Magnetization curves of an Ising model on the ruby lattice, with J₁, J₂ and J₄

The infinite ruby lattice has sites (−1,−1), (2,−1), (1,1), (3,1), (−1,2), (1,3), repeated with periods (5,0) and (0,5), with metric R² = x² + xy + y². Each site has a spin σ = ±1, and H = Σ J σᵢσⱼ, counting each pair once, with couplings labelled by symmetry class.

class | R² | example | pairs per site
1 | 3 | (2,−1) to (1,1) | 1
2 | 4 | (1,1) to (3,1) | 1
4 | 9 | (−2,1) to (1,1) | 1

Bound the least energy per site E₀ at each magnetization M from 0 to 1, for (J₁, J₂, J₄) = (5, 3, 1), (4, 1, −4), (−8, 6, 1), (4, −1, 3) and (6, −1, 1).

With spatial averages M = ⟨σ⟩ and C = ⟨σᵢσⱼ⟩, the energy per site is E = J₁C₁ + J₂C₂ + J₄C₄. An inequality that holds in every state of a small cluster can be averaged over all the cluster's symmetry images. That makes it a linear constraint on these moments in any configuration, periodic or not. Below, a, b, c, … are the values on a cluster's sites, in order, and brackets give the classes of their pairs. Coexisting domains of two structures attain the chord between their points (M, E). Kanamori's method proves a chord to be E₀ by writing E minus the chord as a sum of nonnegative terms.

For (5, 3, 1), E = 5C₁ + 3C₂ + C₄. A search of periodic cells suggests these structures, with moments (M, C₁, C₂, C₄):
I: σ = −1 only where y ≡ 1, 4, 7, 8 mod 10 (12-site cell); (0, −1, −1/3, 1); E = −5
II: σ = −1 only where x ≡ 2, 3 mod 5 (6-site cell); (1/3, −1/3, −1/3, −1/3); E = −3
III: σ = +1 everywhere; (1, 1, 1, 1); E = 9

On the pair a (2,−1), b (1,1) [in class 1], L₁ = ⟨(1−a)(1−b)⟩ = 1 − 2M + C₁ ≥ 0.
On the equilateral triangle a (1,1), b (3,1), c (1,3) [all pairs in class 2], ⟨(a+b+c)²⟩ = 3 + 6C₂ ≥ 1, as the sum is odd, so L₂ = 1 + 3C₂ ≥ 0.
On (−2,1), (1,1), (−1,2) [ac, bc in class 1; ab in 4], (a+b+c)² ≥ 1 gives L₃ = 1 + 2C₁ + C₄ ≥ 0.
Chord I–II is exact, as E − (6M − 5) = 3L₁ + L₂ + L₃ ≥ 0.
On (−2,1), (1,1) [in class 4], L₄ = ⟨(1−a)(1−b)⟩ = 1 − 2M + C₄ ≥ 0.
On (1,1), (3,1) [in class 2], L₅ = ⟨(1−a)(1−b)⟩ = 1 − 2M + C₂ ≥ 0.
Chord II–III is exact, as E − (18M − 9) = 5L₁ + L₄ + 3L₅ ≥ 0.

So in a field, with energy E − hM, M = 0 for 0 < h < 6, M = 1/3 for 6 < h < 18 and M = 1 for h > 18. A linear program at fixed M also bounds E₀, starting from the range that the one-site moment leaves each term alone (Fréchet's inequalities). The table gives its bound at the M of I and II as larger clusters are admitted, and the worst gap there, relative to the 5 by which I beats a random arrangement with the same M, which has E = 0.

M | 0 | 1/3 | gap
each term alone (Fréchet) | −9 | −3 | 80%
plus L on ≤ 3 sites | −5 | −3 | 0

For (4, 1, −4), E = 4C₁ + C₂ − 4C₄. The candidates are:
I: M = 0, E = −25/3
IV: σ = −1 only where 4x − y ≡ 1, 2, 13, 14 mod 15 (18-site cell); (1/3, −1/3, −1/3, 1); E = −17/3
III: M = 1, E = 1

Chord I–IV is exact, as E − (8M − 25/3) = 4L₁ + (1/3)L₂ + 4(1 − C₄) ≥ 0.
Chord IV–III is exact, as E − (10M − 9) = 4L₁ + L₅ + 4(1 − C₄) ≥ 0.
So M = 0 for 0 < h < 8, M = 1/3 for 8 < h < 10 and M = 1 for h > 10. At M = 0 the linear program's bound, with Fréchet's inequalities always kept, drops from −25/3 to −9 without L₂. No other single L matters there.

For (−8, 6, 1), E = −8C₁ + 6C₂ + C₄. The candidates are:
V: σ = −1 only where y ≡ 1, 2, 8, 9 mod 10 (12-site cell); (0, 1, −1/3, 1); E = −9
VI: σ = −1 only where x − y ≡ 0 mod 3 (18-site cell); (1/3, 1, −1/3, 1); E = −9
III: M = 1, E = −1

On the sites of L₃, (a+b−c)² ≥ 1 gives L₆ = 1 − 2C₁ + C₄ ≥ 0.
Chord V–VI is exact, as E + 9 = 2L₂ + L₆ + 6(1 − C₁) ≥ 0.
Chord VI–III is exact, as E − (12M − 13) = 6L₅ + L₆ + 6(1 − C₁) ≥ 0.
So M = 1/3 for 0 < h < 12 and M = 1 for h > 12. At M = 0 the linear program's bound drops from −9 to −13 without L₂ and −11 without L₆. No other single L matters there.

For (4, −1, 3), E = 4C₁ − C₂ + 3C₄. The candidates are:
VII: σ = −1 only where y ≡ 0 mod 2 (12-site cell); (0, −1/3, 1, −1/3); E = −10/3
VIII: σ = −1 only at (−1,−3), (4,−3), (−3,−1), (−1,−1), (1,1), (3,1), (1,3), (6,3), with periods (10,0), (0,10) (24-site cell); (1/3, −1/3, 2/3, −1/3); E = −3
IX: σ = −1 only at (−1,−3), (−3,−1), (−1,−1), (1,1), (3,1), (1,3), with periods (10,0), (0,10) (24-site cell); (1/2, 0, 1, 0); E = −1
III: M = 1, E = 6

On (1,−2), (−2,1), (1,1) [all pairs in class 4], (a+b+c)² ≥ 1 gives L₇ = 1 + 3C₄ ≥ 0.
On a (2,−1), b (4,−1), c (1,1), d (3,1), e (−1,2), f (4,2), g (1,3), k (−1,4), l (2,4), add these lines, whose means follow the arrows:
  −2(c + d + g) − 3(a + b + e + f + k + l) → −24M
  3(ac + bd + ce + df + gk + gl) → 18C₁
  −2(cd + cg + dg) − 6(ab + ek + fl) → −24C₂
  6(ae + bf + kl) → 18C₄
Over 2⁹ states the least sum is −36, so L₈ = 6 − 4M + 3C₁ − 4C₂ + 3C₄ ≥ 0.
Chord VII–VIII is exact, as E − (M − 10/3) = (13/8)L₃ + (5/24)L₇ + (1/4)L₈ ≥ 0.
Chord VIII–IX is exact, as E − (12M − 7) = (13/4)L₁ + (9/4)L₄ + (1/4)L₈ ≥ 0.
Chord IX–III is exact, as E − (14M − 8) = 4L₁ + 3L₄ + (1 − C₂) ≥ 0.
So M = 0 for 0 < h < 1, M = 1/3 for 1 < h < 12, M = 1/2 for 12 < h < 14 and M = 1 for h > 14. At M = 1/3 the linear program's bound drops from −3 to −10/3 without L₈. No other single L matters there.

For (6, −1, 1), E = 6C₁ − C₂ + C₄. The candidates are:
X: σ = −1 only where x ≡ 1, 3 mod 5 (6-site cell); (0, −1, 1, 1); E = −6
XI: σ = −1 only at (1,−9), (3,−9), (6,−9), (1,−7), (6,−7), (−6,−3), (−1,−3), (4,−3), (−6,−1), (−3,−1), (−1,−1), (7,−1), (1,1), (3,1), (−6,2), (1,3), (−6,4), (7,4), (−4,6), (−2,6), (1,6), (3,6), (−4,8), (1,8), (−2,11), (1,11), (3,11), (1,13), with periods (15,0), (−10,20) (72-site cell); (2/9, −5/9, 17/18, 1/6); E = −37/9
XII: σ = −1 only at (−3,−6), (−1,−6), (2,−6), (4,−6), (6,−4), (8,−4), (−1,−3), (6,−2), (−3,−1), (−1,−1), (1,1), (3,1), (6,1), (8,1), (−4,3), (1,3), (6,3), (−6,7), (−1,7), (4,7), with periods (15,0), (0,15) (54-site cell); (7/27, −13/27, 23/27, −1/27); E = −34/9
VIII: M = 1/3, E = −3
IX: M = 1/2, E = −1
III: M = 1, E = 6

Chord X–XI is not proved: E − ((17/2)M − 61/10) = (83/20)L₁ + (17/20)L₃ + (1/20)L₈ + (4/5)(1 − C₂) ≥ 0 falls 1/10 short, at moments (1/5, −3/5, 1, 1/5) for which no structure was found.
Chord XI–XII is not proved: E − (9M − 31/5) = (43/10)L₁ + (7/10)L₃ + (1/10)L₈ + (3/5)(1 − C₂) ≥ 0 falls 4/45 short.
Chord XII–VIII is exact, as E − ((21/2)M − 13/2) = (19/4)L₁ + (1/4)L₃ + (1/4)L₈ ≥ 0.
Chord VIII–IX is exact, as E − (12M − 7) = (21/4)L₁ + (1/4)L₄ + (1/4)L₈ ≥ 0.
Chord IX–III is exact, as E − (14M − 8) = 6L₁ + L₄ + (1 − C₂) ≥ 0.
So M = 1/3 for 21/2 < h < 12, M = 1/2 for 12 < h < 14 and M = 1 for h > 14. This leaves out the structures next to an unproved chord. At M = 0 the linear program's bound drops from −6 to −41/6 without L₃. No other single L matters there.

The searches whose results were kept took 0.3 s.